Building Bazley's bound for ¹A′, ³A′ and ³A″ in LiHe₂⁵⁺ (isosceles triangle with apex angle 90°, R = 1 bohr)

Two electrons move in the continuum around fixed nuclei: Li and He(2) are each a distance R from He(1), at an angle of 90°, where R = 1. In atomic units Ĥ = h₁ + h₂ + 1/r₁₂, with h = −∇²/2 − 3/r_Li − 2/r_He(1) − 2/r_He(2). Energies omit the nuclear repulsion, 4/1 + 6/1 + 6/1.414 ≈ 14.243. The point group is Cs, with Li at (0.64, 0, 0), He(1) at (−0.26, −0.45, 0) and He(2) at (−0.70, 0.45, 0). In each of the sectors ¹A′ (totally symmetric), ³A′ and ³A″ (transforming like z), the levels are E₀ ≤ E₁ ≤ …, with each multiplet counted once. Which configurations carry the lower bound on E₀?

Bounds are rounded outwards (lower ones down, upper ones up). Gaps and percentages come from the printed numbers.

The states of h below −1.2 are counted by the eigenvalues above 1 of its Birman–Schwinger kernel. Expanding that in 1950 Sturmians, with a bound on the rest, shows that eigenvalue number 30 is at most 0.962, so there are only 29: 19×a′ + 10×a″. Gaussian orbitals |i⟩ approximate those, and 8×a′ + 3×a″ more, marked °, allow for correlation. Bounds on their residuals prove h ≥ Σ eᵢ|i⟩⟨i| − 1.2(1 − P), where P projects on all 40. These are the main ones used below, with their radius about the centre of charge, their mean inverse distance from each kind of centre (which shows where they sit) and their e:

orbital | √⟨r²⟩ | ⟨1/r_Li⟩ | ⟨1/r_He(1)⟩ | ⟨1/r_He(2)⟩ | e
1a′ | 0.743 | 2.53 | 1.39 | 0.90 | −8.270
2a′ | 0.904 | 1.52 | 1.54 | 1.53 | −6.308
3a′ | 1.04 | 0.91 | 1.55 | 1.48 | −4.971
1a″ | 1.21 | 0.95 | 0.95 | 0.80 | −4.009
4a′ | 1.5 | 0.90 | 0.87 | 0.81 | −3.372
5a′ | 1.6 | 0.94 | 0.66 | 0.80 | −3.121
2a″ | 1.7 | 0.73 | 0.68 | 0.72 | −2.637
7a′ | 2.1 | 0.69 | 0.63 | 0.62 | −2.563
4a″ | 2.5 | 0.52 | 0.52 | 0.47 | −2.056
10a′ | 3.0 | 0.48 | 0.49 | 0.45 | −1.796
10a″ | 4.3 | 0.32 | 0.33 | 0.30 | −1.241
20a′° | 2.1 | 0.98 | 1.04 | 0.90 | −0.916
21a′° | 2.0 | 1.31 | 0.82 | 1.24 | −0.687
26a′° | 2.0 | 2.04 | 0.86 | 0.96 | −0.301
13a″° | 2.3 | 1.04 | 0.94 | 0.71 | −0.223

Without repulsion a configuration has its bare energy, the sum of its e. A state with an electron outside P is only known to lie above −8.270 − 1.2 = −9.470, a ceiling on every bound from these orbitals. Bazley's projection restores part of the repulsion: by Cauchy–Schwarz, 1/r₁₂ is at least the operator that is (Q r₁₂ Q)⁻¹ on a set Q of configurations and 0 elsewhere, so that replacement lowers every level. A bound is set either by an eigenvalue of the matrix inside Q or by something left outside. Q starts from the lowest configuration. Each later step adds the lowest one outside if that holds the bound down, and otherwise the one that gains most at that step. The first few give a certificate: with their bare energies D on a diagonal and a rounded matrix M ≥ Q r₁₂ Q, completing squares in D + M⁻¹ − x leaves as many negative ones as there are eigenvalues below x. That is done with the exact M⁻¹ and shown rounded, without terms under 0.0005, and rounding M and x can leave it a little below the table's row for the same configurations. The conclusions use each table's last row, and not these short certificates.

¹A′ has 27·28/2 (a′⊗a′) + 13·14/2 (a″⊗a″) = 469 configurations. From above, 256 correlated Gaussians give −15.0688, which leaves 1.4712 to recover from bare (1a′)².

added to Q | its bare energy | bound set by | E₀ ≥ | recovered
(1a′)² | −8.270 − 8.270 = −16.540 | Q's matrix | −15.342 | 81.4%
(2a′)² | −6.308 − 6.308 = −12.616 | Q's matrix | −15.310 | 83.6%
1a′ 2a′ | −8.270 − 6.308 = −14.578 | Q's matrix | −15.292 | 84.8%
1a′ 5a′ | −8.270 − 3.121 = −11.391 | Q's matrix | −15.277 | 85.8%
1a′ 4a′ | −8.270 − 3.372 = −11.642 | Q's matrix | −15.265 | 86.7%
(3a′)² | −4.971 − 4.971 = −9.942 | Q's matrix | −15.258 | 87.1%
1a′ 21a′° | −8.270 − 0.687 = −8.957 | Q's matrix | −15.253 | 87.5%
all 469 |  | Q's matrix | −15.147 | 94.7%

For the first three, with x = −15.294:

rows of M | rows of M⁻¹, to four decimals | diagonal of D + M⁻¹ − x
0.835  −0.181  −0.178 | 1.2846  0.1839  0.2213 | 0.0386
−0.181  1.132  0.110 | 0.1839  0.9199  −0.0727 | 3.5979
−0.178  0.110  0.942 | 0.2213  −0.0727  1.1119 | 1.8279

The quadratic form is about 3.598(v₂ + 0.051v₁ − 0.020v₃)² + 1.826(v₃ + 0.123v₁)² + 0.0015v₁². Outside Q nothing is below 1a′ 3a′ at −13.241, so E₀ ≥ −15.294, against the table's −15.292.

³A′ has 27·26/2 (a′⊗a′) + 13·12/2 (a″⊗a″) = 429 configurations. From above, 256 correlated Gaussians give −13.7196, which leaves 0.8584 to recover from bare 1a′ 2a′.

added to Q | its bare energy | bound set by | E₀ ≥ | recovered
1a′ 2a′ | −8.270 − 6.308 = −14.578 | Q's matrix | −13.811 | 89.4%
2a′ 4a′ | −6.308 − 3.372 = −9.680 | Q's matrix | −13.795 | 91.2%
1a′ 4a′ | −8.270 − 3.372 = −11.642 | Q's matrix | −13.791 | 91.7%
2a′ 20a′° | −6.308 − 0.916 = −7.224 | Q's matrix | −13.786 | 92.3%
2a′ 10a′ | −6.308 − 1.796 = −8.104 | Q's matrix | −13.780 | 93.0%
1a′ 7a′ | −8.270 − 2.563 = −10.833 | Q's matrix | −13.776 | 93.4%
1a′ 26a′° | −8.270 − 0.301 = −8.571 | Q's matrix | −13.774 | 93.7%
all 429 |  | Q's matrix | −13.739 | 97.7%

For the first three, with x = −13.792:

rows of M | rows of M⁻¹, to four decimals | diagonal of D + M⁻¹ − x
1.304  −0.224  −0.125 | 0.7906  0.1029  0.0636 | 0.0046
−0.224  1.725  −0.005 | 0.1029  0.5931  0.0101 | 4.7051
−0.125  −0.005  1.563 | 0.0636  0.0101  0.6449 | 2.7949

The quadratic form is about 4.705(v₂ + 0.022v₁ + 0.002v₃)² + 2.795(v₃ + 0.023v₁)² + 0.0009v₁². Outside Q nothing is below 1a′ 3a′ at −13.241, so E₀ ≥ −13.792, against the table's −13.791.

³A″ has 27·13 (a′⊗a″) = 351 configurations. From above, 256 correlated Gaussians give −11.4591, which leaves 0.8199 to recover from bare 1a′ 1a″.

added to Q | its bare energy | bound set by | E₀ ≥ | recovered
1a′ 1a″ | −8.270 − 4.009 = −12.279 | Q's matrix | −11.551 | 88.8%
1a′ 4a″ | −8.270 − 2.056 = −10.326 | Q's matrix | −11.537 | 90.5%
2a′ 2a″ | −6.308 − 2.637 = −8.945 | Q's matrix | −11.531 | 91.2%
1a′ 13a″° | −8.270 − 0.223 = −8.493 | Q's matrix | −11.526 | 91.8%
1a′ 10a″ | −8.270 − 1.241 = −9.511 | Q's matrix | −11.519 | 92.7%
1a″ 5a′ | −4.009 − 3.121 = −7.130 | Q's matrix | −11.514 | 93.3%
1a″ 4a′ | −4.009 − 3.372 = −7.381 | Q's matrix | −11.510 | 93.8%
all 351 |  | Q's matrix | −11.475 | 98.1%

For the first three, with x = −11.532:

rows of M | rows of M⁻¹, to four decimals | diagonal of D + M⁻¹ − x
1.373  −0.294  −0.159 | 0.7543  0.0877  0.0616 | 0.0073
−0.294  2.470  0.082 | 0.0877  0.4157  −0.0110 | 1.6217
−0.159  0.082  1.830 | 0.0616  −0.0110  0.5523 | 3.1393

The quadratic form is about 3.139(v₃ + 0.020v₁ − 0.004v₂)² + 1.622(v₂ + 0.054v₁)² + 0.0013v₁². Outside Q nothing is below 1a′ 2a″ at −10.907, so E₀ ≥ −11.532, against the table's −11.531.

Taking out of the full Q every configuration with an orbital of one symmetry lowers the bounds by:

orbitals | ¹A′ | ³A′ | ³A″
a′ | 1.393 (to bare (1a′)²) | 0.839 (to bare 1a′ 2a′) | 0.804 (to bare 1a′ 1a″)
a″ | 0.017 | 0.003 | 0.804 (to bare 1a′ 1a″)

The full bounds took 34 s. In the vector that attains each (uncertified), the slack comes from the projected repulsion and from replacing h by e. Those two parts reach from the unrounded bound up to that vector's own true energy, and so need not add up to the gap to the Gaussians' upper bound. That gap is also given relative to the ionization energy (the ion's ground energy, from a separate trial function, less this level's upper bound: −8.266 + 15.068 = 6.802 for ¹A′, −8.266 + 13.719 = 5.453 for ³A′, −8.266 + 11.459 = 3.193 for ³A″).

sector | leading weights | true − projected repulsion | ⟨h₁ + h₂⟩ − bare | gap
¹A′ | (1a′)² 0.967, 1a′ 2a′ 0.022, (2a′)² 0.0050 | 1.3740 − 1.2966 = 0.0774 | 0.0100 | 0.0782 (1.1%)
³A′ | 1a′ 2a′ 0.994, 1a′ 3a′ 0.0019, 2a′ 4a′ 0.00073 | 0.8307 − 0.8222 = 0.0085 | 0.0113 | 0.0194 (0.36%)
³A″ | 1a′ 1a″ 0.987, 1a′ 4a″ 0.0060, 1a′ 2a″ 0.0031 | 0.7865 − 0.7752 = 0.0113 | 0.0067 | 0.0159 (0.50%)